Sharing out the kinetic energy in LiH₇⁹⁺ as a hexagonal bipyramid

Nuclei 1–6 (charge 1) are at height z = 0, 0.8 from the z axis, at azimuths 0°, 60°, …, 300°; nucleus 7 (charge 1) is at (0,0,0.8); nucleus 8 (charge 3) is at (0,0,−0.8). They are held fixed. An electron in ℝ³, at distances r₁, …, r₈ from them, has H = −½Δ − 1/r₁ − … − 1/r₇ − 3/r₈ in atomic units. How well do fragments of fewer than 8 nuclei bound its ground energy E from below?

Bounds are rounded outwards (lower ones down, upper ones up). Gaps, and the percentages of them closed, come from the printed bounds.

The point group C₆v makes the sites within {1–6} equivalent. The distances are
site | to 1 | to 2 | to 3 | to 4 | to 5 | to 6 | to 7 | to 8
1 | 0 | 0.8 | 1.39 | 1.6 | 1.39 | 0.8 | 1.13 | 1.13
7 | 1.13 | 1.13 | 1.13 | 1.13 | 1.13 | 1.13 | 0 | 1.6
8 | 1.13 | 1.13 | 1.13 | 1.13 | 1.13 | 1.13 | 1.6 | 0

If H is an average of Hamiltonians with charges on fewer sites, E is at least the average of their ground energies, since H's ground state is a trial state for each of these fragments. If each fragment's weight is shared among its images under C₆v, it's enough to match the total charges 6 on {1–6}, 1 on {7} and 3 on {8}. Single atoms do best with charge 10 each and the weights 3/5, 1/10 and 3/10, which gives E ≥ −50. For more sites, a search with linear programs picks weights, and charges in steps of 0.5. Beyond pairs it skips some sets of sites, favouring the most spread out. Pairs are certified in spheroidal coordinates, larger fragments by Birman–Schwinger.

With nearest-neighbour pairs:
−½Δ − 5/r₁ − 5/r₂ (sites 0.8 apart) ≥ −19.91, weight 1/5
−½Δ − 5/r₁ − 5/r₇ (sites 1.13 apart) ≥ −17.31, weight 1/5
−½Δ − 5/r₁ − 5/r₈ (sites 1.13 apart) ≥ −17.31, weight 3/5
The charges add up: (1/5)(10) + (1/5)(5) + (3/5)(5) = 6 on {1–6}; (1/5)(5) = 1 on {7}; (3/5)(5) = 3 on {8}. So E ≥ −(1/5)(19.91) − (1/5)(17.31) − (3/5)(17.31) ≥ −17.83.

With all pairs:
−½Δ − 5/r₁ − 5/r₄ (sites 1.6 apart) ≥ −15.69, weight 2/5
−½Δ − 5/r₁ − 5/r₈ (sites 1.13 apart) ≥ −17.31, weight 2/5
−½Δ − 5/r₇ − 5/r₈ (sites 1.6 apart) ≥ −15.69, weight 1/5
The charges add up: (2/5)(10) + (2/5)(5) = 6 on {1–6}; (1/5)(5) = 1 on {7}; (2/5)(5) + (1/5)(5) = 3 on {8}. So E ≥ −(2/5)(15.69) − (2/5)(17.31) − (1/5)(15.69) ≥ −16.34.

With triples:
−½Δ − 3/r₁ − 3/r₃ − 3/r₅ (sites 1.39, 1.39, 1.39 apart) ≥ −9.65, weight 1/63
−½Δ − 3.5/r₁ − 3.5/r₃ − 3.5/r₅ ≥ −11.93, weight 2/63
−½Δ − 3.5/r₁ − 3.5/r₄ − 3/r₈ (sites 1.6, 1.13, 1.13 apart) ≥ −11.80, weight 2/3
−½Δ − 3/r₁ − 3.5/r₇ − 3.5/r₈ (sites 1.13, 1.13, 1.6 apart) ≥ −11.80, weight 2/7
The charges add up: (1/63)(9) + (2/63)(10.5) + (2/3)(7) + (2/7)(3) = 6 on {1–6}; (2/7)(3.5) = 1 on {7}; (2/3)(3) + (2/7)(3.5) = 3 on {8}. So E ≥ −(1/63)(9.65) − (2/63)(11.93) − (2/3)(11.80) − (2/7)(11.80) ≥ −11.77.

With quadruples:
−½Δ − 2.5/r₁ − 2.5/r₃ − 2.5/r₅ − 3/r₈ (sites 1.39, 1.39, 1.13, 1.39, 1.13, 1.13 apart) ≥ −11.70, weight 4/7
−½Δ − 2/r₁ − 2/r₄ − 2/r₇ − 3/r₈ (sites 1.6, 1.13, 1.13, 1.13, 1.13, 1.6 apart) ≥ −9.66, weight 1/7
−½Δ − 2/r₁ − 2/r₄ − 2.5/r₇ − 3/r₈ ≥ −10.08, weight 2/7
The charges add up: (4/7)(7.5) + (1/7)(4) + (2/7)(4) = 6 on {1–6}; (1/7)(2) + (2/7)(2.5) = 1 on {7}; (4/7)(3) + (1/7)(3) + (2/7)(3) = 3 on {8}. So E ≥ −(4/7)(11.70) − (1/7)(9.66) − (2/7)(10.08) ≥ −10.95.

All 8 nuclei together, with 16 Sturmian shells each, give −10.812 ≤ E ≤ −10.787 in 2.0 s. Gaps are measured from −10.787.
fragments | site sets tried | lower | gap/(−E) | previous gap closed | added time
atoms | 3 | −50 | 364% | – | –
nearest-neighbour pairs | 3 | −17.83 | 65% | 82% | 0.2 s
all pairs | 6 | −16.34 | 51% | 21% | 0.3 s
triples | 6 | −11.77 | 9.1% | 82% | 9.0 s
quadruples | 4 | −10.95 | 1.5% | 83% | 18 s

By weight, the chosen pairs are 1.41 apart, against 1.18 over all 28 pairs. Searching again without one pair and its equivalents takes −16.34 to −20.52 for {1,8}, −16.99 for {7,8} and −16.57 for {1,4}. The pair bound lets each fragment choose its own state, with these uncertified moments:
state | ⟨−½Δ⟩ | ⟨1/r⟩ at 1–6 | ⟨1/r⟩ at 7 | ⟨1/r⟩ at 8
{1,4}, charges 5, 5 | 12.2 | 2.79 | – | –
{1,8}, charges 5, 5 | 11.3 | 2.86 | – | 2.86
{7,8}, charges 5, 5 | 12.2 | – | 2.79 | 2.79
all 8 | 3.9 | 1.01 | 0.750 | 2.61
On average they pay 11.8 of kinetic energy for 28.1 of attraction, where the real state pays 3.9 for 14.7.

The nuclei repel by at least 36.79, so the −17.83 from nearest-neighbour pairs, unlike the atoms' bound, puts this geometry above −4.5, the energy of Li²⁺ and 7 distant bare nuclei.